Periodic minorants for the fluxonium potential 2φ² + 16 cos φ + 1.6 cos 2φ

A Josephson junction shunted by an inductor, at half a flux quantum, has H = 4n² + V in units of its charging energy, with V = 2φ² + 16 cos φ + 1.6 cos 2φ. Here n = −i d/dφ, and φ runs over the whole line. Bound the two lowest levels, E₀ and E₁.

Bounds, including those on π² and E₁ − E₀, are rounded outwards (lower ones down, upper ones up). Gaps come from the printed numbers.

Replacing the cosines by −17.6 leaves an oscillator of frequency √32, so E₀ ≥ −14.78 and E₁ ≥ −9.12. To do better, take a whole number M, put z = cos(φ/M), and keep the first J of the positive terms in φ² = M²[2(1 − z) + (1/3)(1 − z)² + (4/45)(1 − z)³ + …], for |φ| ≤ πM. Neumann cuts at ±πM only lower the levels, so in each parity the lesser of the inner level and the least V outside is a lower bound. With M = 2, V > 60.8 outside, as π² > 9.8, and J = 1 gives V ≥ 12.8z⁴ + 19.2z² − 16z + 1.6 inside. The inner problem's lowest even and odd states ψ have the sign of a factor G, so μₜ = ∫zᵗGψ dφ are moments of a positive measure (Handy and Bessis). Write (H − E)Gh(z) = GR, with primes for d/dz. Then ∫GRψ dφ = 0 is their recursion.
For E₀, with G = 1 and μ₀ = 1:
  R = (z² − 1)h″ + zh′ + (12.8z⁴ + 19.2z² − 16z + 1.6 − E)h
  12.8μₜ₊₄ + 19.2μₜ₊₂ − 16μₜ₊₁ + [0.2(5t² + 8) − E]μₜ − t(t − 1)μₜ₋₂ = 0
  μ₄ = (−8 + 5E + 80μ₁ − 96μ₂)/64
  μ₅ = (−13μ₁ + 5Eμ₁ + 80μ₂ − 96μ₃)/64
  μ₆ = (44 − 15E − 240μ₁ + 232μ₂ + 10Eμ₂ + 160μ₃)/128
At E = 3.1,
  h = z⁶ + 3z⁵ − z⁴ − 6.6z³ − 2z² + 3.8z + 2.33
  h′ = 6z⁵ + 15z⁴ − 4z³ − 19.8z² − 4z + 3.8
  h″ = 30z⁴ + 60z³ − 12z² − 39.6z − 4
  R = 12.8z¹⁰ + 38.4z⁹ + 6.4z⁸ − 42.88z⁷ − 58.3z⁶ + 8.42z⁵ + 52.524z⁴ − 4.54z³ − 9.064z² + 0.42z + 0.505
R is positive for −1 < z < 1, with minimum 0.048 at z ≈ 0.359. As h > 0 too, the local energy E + R/h exceeds E, and E₀ > 3.1 (Barta).
For E₁, with G = sin(φ/4) and μ₀ = 1:
  R = (z² − 1)h″ + (2z + 1)h′ + (12.8z⁴ + 19.2z² − 16z + 1.85 − E)h
  12.8μₜ₊₄ + 19.2μₜ₊₂ − 16μₜ₊₁ + [0.05(20t² + 20t + 37) − E]μₜ + tμₜ₋₁ − t(t − 1)μₜ₋₂ = 0
  μ₄ = (−37 + 20E + 320μ₁ − 384μ₂)/256
  μ₅ = (−20 − 77μ₁ + 20Eμ₁ + 320μ₂ − 384μ₃)/256
  μ₆ = (191 − 60E − 1040μ₁ + 838μ₂ + 40Eμ₂ + 640μ₃)/512
At E = 3.3,
  h = z⁶ + 0.6z⁵ − 1.9z⁴ − 2.6z³ + 0.34z² + 2.27z + 1.06
  h′ = 6z⁵ + 3z⁴ − 7.6z³ − 7.8z² + 0.68z + 2.27
  h″ = 30z⁴ + 12z³ − 22.8z² − 15.6z + 0.68
  R = 12.8z¹⁰ + 7.68z⁹ − 5.12z⁸ − 37.76z⁷ − 1.178z⁶ + 32.666z⁵ − 0.549z⁴ − 8.886z³ + 0.579z² + 0.5685z + 0.053
R is positive for −1 < z < 1, with minimum 0.0070 at z ≈ −0.133. Also h > 0, so E₁ > 3.3.

The table has the best bounds found for other M and J too, each with an exactly checked h. Diagonalization guides the choice of M, E and the highest moment, and the times leave out the lower orders run first. The gap is from E₀'s lower bound to its best upper bound, which is given below, relative to E₁ − E₀ ≈ 0.0941.

M | J | highest moment in either parity | E₀ ≥ | E₁ ≥ | gap | seconds
2 | 1 | 12 | 3.3 | 3.3 | 18 | 0.2
2 | 2 | 16 | 4.62 | 4.70 | 3.8 | 0.3
3 | 1 | 20 | 4.28 | 4.35 | 7.4 | 0.5
3 | 3 | 24 | 4.967 | 5.061 | 0.13 | 0.6
4 | 4 | 40 | 4.97897 | 5.07304 | 0.0027 | 3
5 | 8 | 40 | 4.97922118 | 5.07330117 | 4.0×10⁻⁶ | 4

For M = 3 and J = 3 the potential is 51.2z⁶ − 76.8z⁴ + 62.4z³ + 39.6z² − 100.8z + 42. Moments up to z⁸, z¹², z¹⁶, z²⁰ and z²⁴ give E₀ ≥ −0.1, 4.52, 4.910, 4.965 and 4.967.

From above, a Gaussian of variance v, and φ times it, have the energies
  1/v + 2v + 16 exp(−0.5v) + 1.6 exp(−2v)
  3/v + 6v + 16(1 − v) exp(−0.5v) + 1.6(1 − 4v) exp(−2v)

oscillator states of each parity | v | E₀ ≤ | E₁ ≤
1 | 1.4 | 11.56 | 6.92
4 | 0.7 | 5.000 | 5.07401
12 | 0.5 | 4.97922156 | 5.07330200
45 | 0.3 | 4.97922156 | 5.07330200

So the best bounds put the transition energy E₁ − E₀ in [0.09407961, 0.09408082].